A particle in a polyiamond of 27 triangles

·· ·· ·· ·· ·· ▲A ▼B ▲C ·· ··
·· ·· ▲D ▼E ▲F ▼G ▲H ▼I ·· ··
·· ▲J ▼K ▲L ▼M ▲N ▼O ▲P ▼Q ··
▲R ▼S ▲T ▼U ▲V ▼W ▲X ▼Y ▲Z ▼a

These equilateral triangles of side 1 are joined along their common edges. Bound the lowest eigenvalue λ₁ of the continuum −∇² with hard walls. Then enclose the next levels.

Bounds are rounded outwards (lower ones down, upper ones up), and the tabulated levels μ are rounded down. Gaps and ratios come from the printed bounds.

The area is 27√3/4, so Faber–Krahn gives λ₁ ≥ 1.554. Along the three lattice directions, chord lengths ℓ are at most (4, 4, 4) in O; (5, 4, 3) in U, V and W; (4, 4, 3) in G, H, L, M and N. Each chord costs at least π²/ℓ², |∇ψ|² is 2/3 of the three squared derivatives' sum, and no triangle, listed or not, has a smaller Σ1/ℓ² than the first, so λ₁ ≥ (2π²/3)(1/16 + 1/16 + 1/16) ≥ 1.233.

Crouzeix–Raviart functions are linear on each triangle and match only at edge midpoints. Their lowest level μ obeys μu = 16u − 4s, where s sums u over the other edges of an edge's two triangles. By Collatz–Wielandt, the largest s/u for any positive u on the 32 inner edges bounds μ from below:

edge | u | s | s/u ≤
AB | 15 | 44 + 9 = 53 | 3.534
AG | 44 | 15 + 71 + 68 = 154 | 3.500
BC | 9 | 15 + 16 = 31 | 3.445
CI | 16 | 9 + 46 = 55 | 3.438
DE | 25 | 34 + 52 = 86 | 3.440
DK | 34 | 25 + 32 + 62 = 119 | 3.500
EF | 52 | 25 + 71 + 88 = 184 | 3.539
FG | 71 | 44 + 52 + 88 + 68 = 252 | 3.550
FM | 88 | 52 + 71 + 89 + 99 = 311 | 3.535
GH | 68 | 44 + 71 + 46 + 79 = 240 | 3.530
HI | 46 | 16 + 68 + 79 = 163 | 3.544
HO | 79 | 68 + 46 + 93 + 71 = 278 | 3.519
JK | 32 | 34 + 17 + 62 = 113 | 3.532
JS | 17 | 32 + 10 + 18 = 60 | 3.530
KL | 62 | 34 + 32 + 89 + 65 = 220 | 3.549
LM | 89 | 88 + 62 + 65 + 99 = 314 | 3.529
LU | 65 | 62 + 89 + 36 + 42 = 229 | 3.524
MN | 99 | 88 + 89 + 93 + 81 = 351 | 3.546
NO | 93 | 79 + 99 + 81 + 71 = 330 | 3.549
NW | 81 | 99 + 93 + 48 + 46 = 286 | 3.531
OP | 71 | 79 + 93 + 33 + 46 = 251 | 3.536
PQ | 33 | 71 + 46 = 117 | 3.546
PY | 46 | 71 + 33 + 33 + 25 = 162 | 3.522
RS | 10 | 17 + 18 = 35 | 3.500
ST | 18 | 17 + 10 + 36 = 63 | 3.500
TU | 36 | 65 + 18 + 42 = 125 | 3.473
UV | 42 | 65 + 36 + 48 = 149 | 3.548
VW | 48 | 81 + 42 + 46 = 169 | 3.521
WX | 46 | 81 + 48 + 33 = 162 | 3.522
XY | 33 | 46 + 46 + 25 = 117 | 3.546
YZ | 25 | 46 + 33 + 8 = 87 | 3.480
Za | 8 | 25 | 3.125

So μ ≥ 16 − 4×252/71 = 128/71, from FG. Liu's bound 1/λ₁ ≤ 1/μ + (0.1893h)² allows for what such functions miss on triangles of side h. With h = 1 it gives λ₁ ≥ 1.693. From above, take a continuous piecewise linear ψ with these values on the lattice with h = 1/2, where dots lie on the wall:

                         ·   ·   ·
                       ·   3   2   ·
             ·   ·   ·   6   6   3   ·
           ·   6  10  12  11   6   ·
         ·   8  14  18  17  12   ·   ·   ·
       ·   7  14  19  20  17  10   3   ·
     ·   5  10  15  17  16  12   6   ·   ·   ·
   ·   2   5   8  10  10   8   6   2   0   ·
 ·   ·   ·   ·   ·   ·   ·   ·   ·   ·   ·

With Σψ² = 4424 and Σψψ′ = 11493 over neighbouring pairs, λ₁ ≤ 32(13272 − 11493)/(13272 + 11493) ≤ 2.299. On finer meshes, the same two methods give:

h | edges | μ | lower | upper | gap/upper | time
1/2 | 145 | 2.0399 | 2.003 | 2.289 | 12% | 8 ms
1/4 | 614 | 2.101 | 2.091 | 2.188 | 4.4% | 20 ms
1/8 | 2524 | 2.124 | 2.121 | 2.157 | 1.7% | 40 ms
1/16 | 10232 | 2.1328 | 2.132 | 2.146 | 0.65% | 0.6 s (also bounding λ₂ to λ₉)

The finest mesh also proves λ₂ ≥ ρ = 4.37. For a normalized trial state u of energy Λ < ρ and a field σ with div σ = −Λu, let η² = ∫|σ − ∇u|². Lehmann–Goerisch gives 1/λ₁ ≤ 1/Λ + ρη²/(Λ²(ρ − Λ)).

degree | triangles | η² | lower | upper Λ | gap/upper | time
2 | 108 | 0.022 | 2.111 | 2.1545 | 2.0% | 10 ms
4 | 108 | 0.0056 | 2.131 | 2.1422 | 0.52% | 20 ms
2 | 184, graded | 0.0033 | 2.1351 | 2.14161 | 0.30% | 10 ms
4 | 260, graded | 2.65×10⁻⁵ | 2.138652 | 2.1387048 | 0.0025% | 30 ms

With λ₆ ≥ 10 and five trial states of degree 4, the matrix form of the same bound gives:

level | Liu, h = 1/16 | lower | upper | upper over λ₁'s
2 | 4.378 | 4.39352 | 4.39374 | 2.05
3 | 5.442 | 5.45702 | 5.45720 | 2.55
4 | 7.406 | 7.42449 | 7.42479 | 3.47
5 | 8.326 | 8.3586 | 8.3600 | 3.91